The Ising ferromagnet in a field on the quartz net, from its Lee–Yang zeros

The infinite quartz net has sites A, B and C in each cell (r₁,r₂,r₃). The bonds are A–B, A–B(−1,0,0), A–C(−1,0,−1), A–C(0,−1,−1), B–C, B–C(0,−1,0) and their translates, where a bare letter means cell 0. Relative to all spins up, each bond of unlike spins has weight u = e^(−2βJ) = 3/5, and each down spin z = e^(−2βh) = 1/2. Bound p = lim (ln Z)/N per site.

Bounds, including that on the zeros' angle, are rounded outwards (lower ones down, upper ones up). Gaps come from the printed numbers.

By Lee and Yang all zeros lie at z = e^(iθ), so p is the mean of g(x) = ½ ln(1/4 + (1/2)x) over x = 2 − 2cos θ in [0, 4], and g's derivatives alternate in sign. The cluster expansion p = Σ bₖzᵏ gives cₖ = ⟨cos kθ⟩ = −k bₖ, and then ⟨x⟩ = 2 − 2c₁, ⟨x²⟩ = 6 − 8c₁ + 2c₂, and so on.

A cell has three sites of coordination 4, six bonds, no triangles and no four-rings. Expanding the density of down spins on Weitz's tree of self-avoiding walks gives:
b₁ = u⁴, so c₁ = −81/625
b₂ = 2u⁶ − (5/2)u⁸, so c₂ ≈ −0.1026
b₃ = 6u⁸ − 16u¹⁰ + (31/3)u¹², so c₃ ≈ −0.07957
b₄ = 22u¹⁰ − 91u¹² + 122u¹⁴ − (213/4)u¹⁶, so c₄ ≈ −0.06208
b₅ = 91u¹² − 512u¹⁴ + 1054u¹⁶ − 944u¹⁸ + (1556/5)u²⁰, so c₅ ≈ −0.04857
b₆ = u¹² + 402u¹⁴ − 2892u¹⁶ + (24260/3)u¹⁸ − 11073u²⁰ + 7448u²² − (11837/6)u²⁴, so c₆ ≈ −0.03873
The next cₖ are about −0.0304, −0.0236, −0.0177, −0.0125, −0.00783.

For k = 0, 1, …, the moments mₖ = ⟨xᵏ⟩ begin 1, 1412/625, 533712/78125, then about 22.8154, 79.9162, 287.815. The means of (4 − x)xᵏ begin 1088/625, 172288/78125, then about 4.51063, 11.3455, 31.8500. These means, and the rules and series below, use the unrounded cₖ.

A Gauss, Radau or Lobatto rule replaces the spectrum by a few weighted nodes with the same moments up to order K, fixing none, one or both ends of x's range as nodes. The others are the roots of a polynomial that is orthogonal under the weight which vanishes at those ends. The rule integrates a Hermite interpolant of g, whose remainder has one sign, so rules with a node at 0 give lower bounds and the others upper bounds.
K = 1: Lobatto gives (272/625) g(0) + (353/625) g(4) ≈ −0.302 + 0.229, so p ≥ −0.073.
   Gauss gives g(1412/625), so p ≤ 0.161.
K = 2: Radau gives 0.2529 g(0) + 0.7471 g(3.024) ≈ −0.1753 + 0.2116, so p ≥ 0.036.
   Radau gives 0.6369 g(1.267) + (659/1815) g(4) ≈ −0.039 + 0.147, so p ≤ 0.108.
K = 3: Lobatto gives 0.16565 g(0) + 0.5516 g(2.045) + 0.2827 g(4) ≈ −0.1148 + 0.0665 + 0.1146, so p ≥ 0.066.
   Gauss, from the roots of x² − 4.273x + 2.822, gives 0.4535 g(0.8164) + 0.5465 g(3.457) ≈ −0.0948 + 0.1864, so p ≤ 0.092.
K = 4: Radau, from the roots of x² − 5.0631x + 5.2112, gives 0.11594 g(0) + 0.4324 g(1.437) + 0.45170 g(3.6259) ≈ −0.0804 − 0.0069 + 0.1635, so p ≥ 0.0762.
   Radau, from the roots of x² − 3.280x + 1.564, gives 0.34392 g(0.57906) + 0.4343 g(2.701) + 0.22174 g(4) ≈ −0.10611 + 0.10213 + 0.08991, so p ≤ 0.0860.

Gaps are relative to the last row's midpoint, p ≈ 0.0824, and K = 9 is skipped.
K | p ≥ | p ≤ | gap/p
5 | 0.0799 | 0.0839 | 4.9%
6 | 0.0813 | 0.0830 | 2.1%
7 | 0.08194 | 0.08263 | 0.84%
8 | 0.08218 | 0.08248 | 0.36%
10 | 0.082335 | 0.082392 | 0.069%
11 | 0.082355 | 0.082381 | 0.032%
These rules and 11 exact moments took 2 s. Up to K = 1 the lower rules don't beat the trivial p ≥ 0. The cluster expansion begins with about 0.06480 + 0.01283 + 0.003316 + 0.0009700 ≈ 0.08192. Over a range of z, K = 8 gives:
z | p ≥ | p ≤
1/10 | 0.013501 | 0.013502
1/4 | 0.036093 | 0.036095
1/2 | 0.08218 | 0.08248
3/4 | 0.1405 | 0.1489
9/10 | 0.169 | 0.207

The magnetization is M = ⟨(3/4)/(1/4 + (1/2)x)⟩. That function's derivatives have the opposite signs, so the K = 11 rules swap sides and give 0.78621 ≤ M ≤ 0.78679. The lowest node of the upper rule for p, x = 0.166, proves that zeros come within 0.411 radians of z = 1.